A strict-correlation bound on the ground state of three dipoles hopping on 8 sites of a Lieb lattice

A finite lattice model has three spin-polarized fermionic dipoles, at most one per site. The sites are A (0,0), B (1,0), C (1,1), D (0,2), E (1,2), F (1,3), G (1,4), H (1,5):

  A B
    C
  D E
    F
    G
    H

The dipolar pair energy 400/r³ is rounded to w = 400, 141, 50, 36, 15, 13, 6, 6, 3, 3 at squared distances r² = 1, 2, 4, 5, 9, 10, 16, 17, 25, 26. A neutralizing background, −(3/8)Σ_j w_ij, gives the rounded site energies v = A −243, B −341, C −432, D −306, E −507, F −401, G −342, H −184. With n_i counting the particles on site i, the Hamiltonian is Ĥ = T + Σ v_i n_i + W, where W is the total repulsion and T hops with amplitude −t = −50 along the bonds AB, BC, CE, DE, EF, FG, GH. E₀ is its lowest eigenvalue.

Bounds are rounded outwards (lower ones down, upper ones up). Gaps come from the printed numbers.

The pair energies are
    B   C   D   E   F   G   H
A 400 141  50  36  13   6   3
B     400  36  50  15   6   3
C         141 400  50  15   6
D             400 141  36  13
E                 400  50  15
F                     400  50
G                         400

Upper bounds. Without hopping, the best configuration (list of occupied sites) is BEG, with repulsion 50 + 6 + 50 = 106 and site energy −1190, so E₀ ≤ −1084. A trial vector from diagonalizing 56 states gives E₀ ≤ −1166.41, with ⟨n⟩ = A 0.17, B 0.80, C 0.05, D 0.07, E 0.89, F 0.04, G 0.86, H 0.11 (rounding makes them total 2.99). Gaps are relative to the 82.41 that hopping gains.

Lower bounds. For any potential u, Ĥ = (T + Σ (v_i + u_i) n_i) + (W − Σ u_i n_i). The first part describes free fermions, and is at least the sum of its lowest filled levels, which are rounded down here. The second is classical, and is at least its minimum over the 56 configurations.
1. Take u = 0. The filled levels sum to −556.60 − 446.69 − 412.01 = −1415.30. The classical minimum is 52, at BDH. So E₀ ≥ −1363.30 (gap 239%).
2. Take u = −v, which leaves bare hopping. The filled levels sum to −100.00 − 70.72 − 50.00 = −220.72. The classical minimum is 106 − 1190 = −1084, at BEG. So E₀ ≥ −1304.72 (gap 168%).
3. Take the mean field of the trial occupations, Σ_{j≠i} w_ij ⟨n_j⟩, rounded and shifted: u = (255, 27, 611, 324, 41, 618, 0, 249). The filled levels sum to −478.63 − 352.24 − 326.19 = −1157.06. The classical minimum is 106 − 1478 = −1372, at CFH. So E₀ ≥ −2529.06 (gap 1654%).
4. Maximize over u, which is Kohn–Sham theory with the strictly correlated functional, and round: u = (98, 112, 242, 216, 260, 204, 74, 0). The filled levels sum to −323.59 − 296.03 − 262.27 = −881.89. The classical minimum is 204 − 544 = −340, at ACF (tied with AEG, BDF, BEG, CDG and CFH). So E₀ ≥ −1221.89 (gap 67%).

Before u is rounded, mixtures of the free ground states and of the classical minima share one density, A 0.11, B 0.71, C 0.27, D 0.04, E 0.73, F 0.24, G 0.76, H 0.14 (uncertified). The determinant of the filled levels is itself a trial state, with energy at most −1097.1. The gap of 55.48 has two sources: the trial vector lies 31.59 above step 4's sum of levels and 23.89 above its classical minimum. Eight of the vector's likeliest configurations are
configuration | repulsion W | Σu | W − Σu above its minimum | probability
BEG | 50 + 6 + 50 = 106 | 446 | 0 | 0.629
AEG | 36 + 6 + 50 = 92 | 432 | 0 | 0.127
BEH | 50 + 3 + 15 = 68 | 372 | 36 | 0.080
BDG | 36 + 6 + 36 = 78 | 402 | 16 | 0.045
CEG | 400 + 15 + 50 = 465 | 576 | 229 | 0.019
AEH | 36 + 3 + 15 = 54 | 358 | 36 | 0.016
BEF | 50 + 15 + 400 = 465 | 576 | 229 | 0.016
BCG | 400 + 6 + 15 = 421 | 428 | 333 | 0.0098

Changing the hopping, with u optimized anew and each gap relative to that hopping's gain:
t | E₀ ≥, with u = 0 | E₀ ≥, best u | E₀ ≤ | gap
8 | −1290.2 | −1090.25 | −1086.42 | 158%
20 | −1301.0 | −1117.47 | −1098.78 | 126%
50 | −1363.3 | −1221.89 | −1166.41 | 67%
80 | −1459.1 | −1341.53 | −1265.93 | 42%
200 | −1938.9 | −1850.86 | −1753.37 | 15%
300 | −2367.0 | −2286.54 | −2184.28 | 9.3%